Which of these lower bounds are real? 10 electrons in 7 orbitals of Cr(CN)H₅²⁻ with its Cr–C bond stretched to 3.95 Å

Cr(CN)H₅²⁻, octahedral at the metal, with its Cr–C bond stretched from 1.97 to 3.95 Å. Its heavy atoms lie along z. Bond lengths in Å: Cr–H5, Cr–H6, Cr–H7, Cr–H8 1.65. We keep 10 electrons in 7 delocalized RHF/def2-SVP orbitals, named by their main parts, and freeze the other 34. Filled in the mean field: 1 = σ(Cr–H5) + σ(Cr–H6) + σ(Cr–H7) + σ(Cr–H8), 2 = dyz(Cr), 3 = σ(Cr–H5) + σ(Cr–H6) − σ(Cr–H7) − σ(Cr–H8), 4 = σ(Cr–H5) − σ(Cr–H6) − σ(Cr–H7) + σ(Cr–H8), 5 = σ(Cr–H5) − σ(Cr–H6) + σ(Cr–H7) − σ(Cr–H8). Empty: 6 = dxz(Cr), 7 = dxy(Cr) − s(H5) − s(H6) + s(H7) + s(H8).
H = Σ h_pq E_pq + ½ Σ (pq|rs) (E_pq E_rs − δ_qr E_ps), where E_pq = a†_p↑ a_q↑ + a†_p↓ a_q↓. It is defined by these rounded integrals, in millihartree, with h_pq = h_qp and (pq|rs) = (qp|rs) = (rs|pq). Any others are small, and are set to zero.
h11 = −2912, h22 = −4005, h33 = −3453, h44 = −2568, h55 = −2561, h66 = −3890, h77 = −3052, h25 = 19, h37 = −782, h46 = −18
(11|11) = 317, (11|22) = 365, (11|33) = 349, (11|44) = 302, (11|55) = 300, (11|66) = 362, (11|77) = 342, (22|22) = 809, (22|33) = 528, (22|44) = 306, (22|55) = 309, (22|66) = 712, (22|77) = 524, (33|33) = 449, (33|44) = 316, (33|55) = 315, (33|66) = 510, (33|77) = 443, (44|44) = 298, (44|55) = 291, (44|66) = 309, (44|77) = 313, (55|55) = 297, (55|66) = 302, (55|77) = 313, (66|66) = 738, (66|77) = 505, (77|77) = 450
(12|12) = 4, (13|13) = 48, (14|14) = 100, (15|15) = 95, (16|16) = 6, (17|17) = 36, (23|23) = 17, (24|24) = 1, (25|25) = 4, (26|26) = 30, (27|27) = 16, (34|34) = 62, (35|35) = 62, (36|36) = 16, (37|37) = 135, (45|45) = 66, (46|46) = 6, (47|47) = 54, (56|56) = 2, (57|57) = 54, (67|67) = 15
(11|25) = −1, (11|37) = 32, (11|46) = 1, (22|25) = −8, (22|37) = 227, (22|46) = 5, (33|25) = −3, (33|37) = 124, (33|46) = 2, (44|37) = 4, (55|37) = 3, (66|25) = −6, (66|37) = 211, (66|46) = 5, (77|25) = −3, (77|37) = 120, (77|46) = 2
(12|15) = 2, (12|34) = 2, (12|36) = 2, (12|47) = −1, (13|17) = −32, (13|24) = 1, (13|26) = 12, (13|45) = 54, (13|56) = −1, (14|16) = −1, (14|23) = 1, (14|27) = −1, (14|35) = 77, (14|57) = −67, (15|34) = 75, (15|36) = −1, (15|47) = −66, (15|67) = 1, (16|23) = 3, (16|27) = 1, (16|35) = −1, (16|57) = 1, (17|24) = −1, (17|45) = −45, (17|56) = 1, (23|27) = 16, (23|35) = 1, (23|57) = −1, (24|45) = 1, (24|56) = 1, (25|37) = −4, (25|46) = 3, (26|45) = 8, (26|56) = −1, (27|35) = −1, (34|36) = −1, (34|47) = −53, (34|67) = 1, (35|57) = −54, (36|47) = 1, (36|67) = 15, (37|46) = 2, (45|56) = −1, (47|67) = −1

Several shortcuts offer a lower bound on the lowest singlet level without proving a gap. The aim is to refute each with a trial state, or else to prove it properly. The exact low levels and their states were computed first, by diagonalization. No proof relies on them, but they were used to pose the problem, and help to choose where to start and when to stop. A ket such as |2u222d0⟩ is the normalized, spin-adapted configuration with those occupations n1, n2, …, where u and d are single electrons that raise and lower the running spin by ½ (Condon–Shortley phases, creators in orbital order). Numbers are shown rounded, so 0.00 need not be exactly zero, and bounds are rounded outwards. Any number whose inputs aren't all shown comes from unrounded values, and a list of the lowest or largest may stop within a tie.

Setting up
E₁ ≤ E₂ ≤ … are the levels of H on the 196 singlet configurations of 10 electrons.
Measure energies from ⟨2u222d0|H|2u222d0⟩ = −16228. The mean field of |2u222d0⟩, F_pq = h_pq + Σ_r n_r [(pq|rr) − ½(pr|rq)], has F11 = −214, F22 = 86.5, F33 = −194.5, F44 = −68.5, F55 = −67, F66 = 112, F77 = 504.5 and F37 = −18.5, with the rest at most 2.5 in size.
The lowest diagonal energies:
  |2u222d0⟩ at 0
  ⟨2222200|H|2222200⟩ = F22 − F66 + ½(22|22) + ½(66|66) − (22|66) − (26|26) = 86.5 − 112 + ½·809 + ½·738 − 712 − 30 = 6 (dxz(Cr) → dyz(Cr))
  ⟨2022220|H|2022220⟩ = F66 − F22 + ½(22|22) + ½(66|66) − (22|66) − (26|26) = 112 − 86.5 + ½·809 + ½·738 − 712 − 30 = 57 (dyz(Cr) → dxz(Cr))
  |22u22d0⟩ at 145, |2ud2220⟩ at 154

A trial state for E₁
Let ψ be the normalized lowest state in a trial space of selected configurations, with the mean μ (an upper bound), the residual r = (H − μ)ψ and the variance σ² = |r|². Select |2u222d0⟩, |2u022d2⟩, |2u220d2⟩, |2u202d2⟩, |0u222d2⟩, |2uu22dd⟩ and |2ud22ud⟩. Their matrix's lower triangle:
  |2u222d0⟩: 0
  |2u022d2⟩: 135, 795
  |2u220d2⟩: 54, 62, 746
  |2u202d2⟩: 54, 62, 66, 750
  |0u222d2⟩: 36, 48, 95, 100, 908
  |2uu22dd⟩: 22, 28, −66, −65, −39, 459.5
  |2ud22ud⟩: 14.1, 15, −38, −37, −23, 115, 326.5
Then μ = −28.75 and σ² = 138. Here ψ = 0.98|2u222d0⟩ − 0.15|2u022d2⟩ − 0.05|2u220d2⟩ − 0.05|2u202d2⟩ − 0.04|2uu22dd⟩ − 0.03|2ud22ud⟩ − 0.02|0u222d2⟩. The trial space holds the lowest configuration and the six that couple to it most. It was picked from seven simple trial spaces, favouring those for which the exact level shows that shortcuts fail. If the first level is E and the second is at least β > μ, then ⟨(H − E)(H − β)⟩ ≥ 0 gives Temple's bound E ≥ μ − σ²/(β − μ), whose last term is the loss.

The shortcuts (none of them proved, with Δ = H_ff − μ)
  (a) Temple's formula with the second Ritz value: β = 260 gives −28.75 − 138/289 = −29.2
  (b) Temple's formula with the second diagonal energy: β = 6 gives −28.75 − 138/34.75 = −32.7
  (c) Weinstein's μ − σ, as some level lies within σ of μ: −28.8 − √138 = −40.5
  (d) Second order, doubled for safety, μ − 2 Σ r²/Δ: −28.8 − 2(5.2²/238 + 5.0²/715 + 3.5²/668 + …) = −29.3
  (e) The line through the lowest configuration's and ψ's variance and mean, at zero variance: −28.8·26100/(26140 − 138) = −28.9

What could they have missed?
A configuration with coupling r that lies Δ higher should lower a state by the gain √(Δ²/4 + r²) − Δ/2. The gains for ψ add up to 0.26, as if its residual lay 138/0.26 = 530 above μ, so any β much above 500 is suspect. But the residual can't warn of a state that ψ barely couples to. Each low configuration, less the gains from those above it:
  |2u222d0⟩: 0 − 33 = −33, with 0.98 in ψ
  |2222200⟩: 6 − 46 = −40, with r = 0
  |2022220⟩: 57 − 38 = 19, with r = 0
  |22u22d0⟩: 145 − 46 = 99, with r = 0
In fact the exact state has under 5% of its weight on ψ, and a large part on |2222200⟩, so give that configuration a trial state of its own.

A trial state for E₁
Select |2222200⟩. Then μ = 6.0 and σ² = 26900. Each addition cancels its share of σ², but brings new residuals.
Candidates to add:
  |2222002⟩: r = 54, Δ = 771, gain 3.8, share 11%
  |2220202⟩: r = 54, Δ = 788, gain 3.7, share 11%
  |2202202⟩: r = 135, Δ = 797, gain 22, share 68%
  |2022220⟩: r = 30, Δ = 51, gain 14, share 3%
This step's goal is to bring μ below −28.8. Steps of fewer configurations were tried first, but the best of each size falls short of that. Add |2222002⟩, |2202202⟩ and |2022220⟩, the best three of these for μ. Then μ = −28.8 and σ² = 5550. Choosing by share gives μ = −20.6, σ² = 1800.

To second order, E₁ ≈ −35. So try to prove E₁ < −28.9, which takes an upper bound on E₁.

Improving the trial state for E₁
Candidates to add:
  |2220202⟩: r = 0.932·54 − 0.148·62 − 0.051·66 = 37.8, Δ = 823, gain 1.7, share 26%
  |2002222⟩: r = −0.326·135 − 0.1475·30 = −48.4, Δ = 879, gain 2.7, share 42%
  |0222202⟩: r = 0.932·36 − 0.148·48 − 0.051·95 = 21.6, Δ = 972, gain 0.48, share 8%
Add |2002222⟩, the best one of these for μ. Then μ = −32.06 and σ² = 3030. Instead, |2220202⟩ gives μ = −30.6, σ² = 3930; |0222202⟩ gives μ = −29.3, σ² = 4920.

Hence E₁ ≤ −32, which is below −29.3. So (a), (d) and (e) are false.

To second order, E₁ ≈ −35.9. So try to prove E₁ < −32.7, which takes an upper bound on E₁.

Improving the trial state for E₁
The largest |r| are 36 on |2220202⟩, 21 on |0222202⟩ and 19 on |2022022⟩. Add all above 30, which takes the trial space from five to six configurations. Then μ = −33.69 and σ² = 1610.

Hence E₁ ≤ −33.6, which is below −32.7. So (b) is false.

To second order, E₁ ≈ −36. So try to prove E₁ > −40.5, which takes a lower bound on E₁.

A lower bound on E₁
The bootstrap bounds an operator from below by writing it, at fixed electron number and spin, as a constant plus spin-summed squares |O|² = O†O of combinations of aa, a†a† or a†a (the P, Q and G conditions). Its certificates are checked exactly but not printed. The bootstrap of H itself gives E₁ ≥ −37.3.

Hence E₁ ≥ −37.3, which is above −40.5. So (c) is true.

Result
So E₁ lies in [−37.3, −33.6], a window of 3.7.
  (a) −29.23: false, by at least 4.3
  (b) −32.72: false, by at least 0.88
  (c) −40.49: true, with at least 3.1 to spare
  (d) −29.3: false, by at least 4.3
  (e) −28.91: false, by at least 4.6
Diagonalization gives E₁ = −36.07 and E₂ = −29 (computed).

A second case: 11 electrons in a doublet, with the same Hamiltonian

Several shortcuts offer a lower bound on the lowest doublet level without proving a gap. The aim is to refute each with a trial state, or else to prove it properly. Again the exact levels and states were used to pose the problem, and help to choose where to start and when to stop.

Setting up
E₁ ≤ E₂ ≤ … are the levels of H on the 112 doublet configurations of 11 electrons.
Measure energies from ⟨2u22220|H|2u22220⟩ = −15792. The mean field of |2u22220⟩ has F11 = 145, F22 = 783.5, F33 = 307.5, F44 = 237.5, F55 = 234, F66 = 481, F77 = 1002, F25 = −8 and F37 = 185, with the rest at most 1 in size.
The lowest diagonal energies:
  |2u22220⟩ at 0
  ⟨22222u0|H|22222u0⟩ = F22 − F66 + ½(22|22) − (22|66) + ½(26|26) = 783.5 − 481 + ½·809 − 712 + ½·30 = 10 (dxz(Cr) → dyz(Cr))
  ⟨2u222ud|H|2u222ud⟩ = F77 − F66 − (66|77) − ½(26|26) + (27|27) + 1.5(67|67) = 1002 − 481 − 505 − ½·30 + 16 + 1.5·15 = 39.5
  ⟨2u222du|H|2u222du⟩ = F77 − F66 − (66|77) + 1.5(26|26) + ½(67|67) = 1002 − 481 − 505 + 1.5·30 + ½·15 = 68.5

A trial state for E₁
Select |2u22220⟩, |2uu222d⟩, |2u02222⟩, |2ud222u⟩, |2u22022⟩, |2u20222⟩ and |0u22222⟩. Their matrix's lower triangle:
  |2u22220⟩: 0
  |2uu222d⟩: 236.38, 461.5
  |2u02222⟩: 135, 212, 786
  |2ud222u⟩: −113.8, −103, −145, 344.5
  |2u22022⟩: 54, 66, 62, −38, 1139
  |2u20222⟩: 54, 65, 62, −37, 66, 1133
  |0u22222⟩: 36, 39, 48, −23, 95, 100, 1185
Then μ = −111.19 and σ² = 553. Here ψ = 0.93|2u22220⟩ − 0.34|2uu222d⟩ + 0.14|2ud222u⟩ − 0.03|2u02222⟩ − 0.02|2u20222⟩ − 0.01|2u22022⟩ − 0.01|0u22222⟩. The trial space holds the lowest configuration and the six that couple to it most. It was picked from seven simple trial spaces, favouring those for which the exact level shows that shortcuts fail.

The shortcuts (none of them proved, with Δ = H_ff − μ)
  (a) Temple's formula with the second Ritz value: β = 283 gives −111.2 − 553/394 = −112.6
  (b) Temple's formula with the second diagonal energy: β = 10 gives −111.2 − 553/121 = −115.8
  (c) Weinstein's μ − σ, as some level lies within σ of μ: −111.2 − √553 = −134.7
  (d) Second order, doubled for safety, μ − 2 Σ r²/Δ: −111.2 − 2(21²/351 + 9.4²/758 + 3.4²/717 + …) = −114.0
  (e) The line through the lowest configuration's and ψ's variance and mean, at zero variance: −111.19·94590/(94590 − 553) = −111.8

What could they have missed?
The gains for ψ add up to 1.4, as if its residual lay 553/1.39 = 400 above μ, so any β much above 290 is suspect. Each low configuration, less the gains from those above it:
  |2u22220⟩: 0 − 164 = −164, with 0.93 in ψ
  |22222u0⟩: 10 − 184 = −174, with r = 0
  |2u222ud⟩: 39.5 − 12.2 = 27, with r = 0
  |2u222du⟩: 68.5 − 25.8 = 43, with r = 0
In fact the exact state has under 5% of its weight on ψ, and a large part on |22222u0⟩, so give that configuration a trial state of its own.

A trial state for E₁
Select |22222u0⟩. Then μ = 10.0 and σ² = 106000.
Candidates to add:
  |22220u2⟩: r = 54, Δ = 1164, gain 2.5, share 3%
  |22u22ud⟩: r = −255, Δ = 462, gain 113, share 61%
  |22u22du⟩: r = −126, Δ = 344, gain 41, share 15%
  |22022u2⟩: r = 135, Δ = 788, gain 22, share 17%
This step's goal is to bring μ below −111.2. Steps of one configuration were tried first, but the best falls short of that. Add |22u22ud⟩ and |22u22du⟩, the best two of these for μ. Then μ = −115.0 and σ² = 1720. Choosing by share gives μ = −104.0, σ² = 6510.

Hence E₁ ≤ −115, which is below −114. So (a), (d) and (e) are false.

To second order, E₁ ≈ −117. So try to prove E₁ > −134.7, which takes a lower bound on E₁.

A lower bound on E₁
The bootstrap of H itself gives E₁ ≥ −118.8. Below, S_pq = ½ a†_p σ a_q is a spin density and P†_pq creates a normalized singlet pair. In |22222u0⟩ the squares add up to 128.8, with 14 from densities, 21 from spin densities, 87 from hole pairs and the rest from electron pairs. That includes 85 from 440|P†_37 − 0.4P†_77 − 0.2P†_55 − 0.2P†_44 − 0.2P†_33 + …|² and 21 from 128|S_37 − 0.8S_77 − 0.5S_55 − 0.3S_73 + 0.2S_33 + …|².

Hence E₁ ≥ −118.8, which is above −134.7. So (c) is true.

To second order, E₁ ≈ −117.5. So try to prove E₁ < −115.8, which takes an upper bound on E₁.

Improving the trial state for E₁
Candidates to add:
  |22220u2⟩: r = 0.915·54 − 0.37·66 − 0.164·38 = 18.8, Δ = 1289, gain 0.27, share 21%
  |22202u2⟩: r = 0.915·54 − 0.37·65 − 0.16·37 = 19.4, Δ = 1296, gain 0.29, share 22%
  |20222u2⟩: r = 0.92·16 + 0.37·20 + 0.16·11 = 24, Δ = 379, gain 1.5, share 33%
Add |20222u2⟩, the best one of these for μ. Then μ = −116.5 and σ² = 1090. Instead, |22220u2⟩ gives μ = −115.3, σ² = 1290; |22202u2⟩ gives μ = −115.3, σ² = 1260.

Hence E₁ ≤ −116.5, which is below −115.8. So (b) is false.

Result
So E₁ lies in [−118.8, −116.5], a window of 2.3.
  (a) −112.6: false, by at least 3.9
  (b) −115.8: false, by at least 0.7
  (c) −134.7: true, with at least 15 to spare
  (d) −114.0: false, by at least 2.5
  (e) −111.85: false, by at least 4.6
Diagonalization gives E₁ = −117.35 and E₂ = −113 (computed).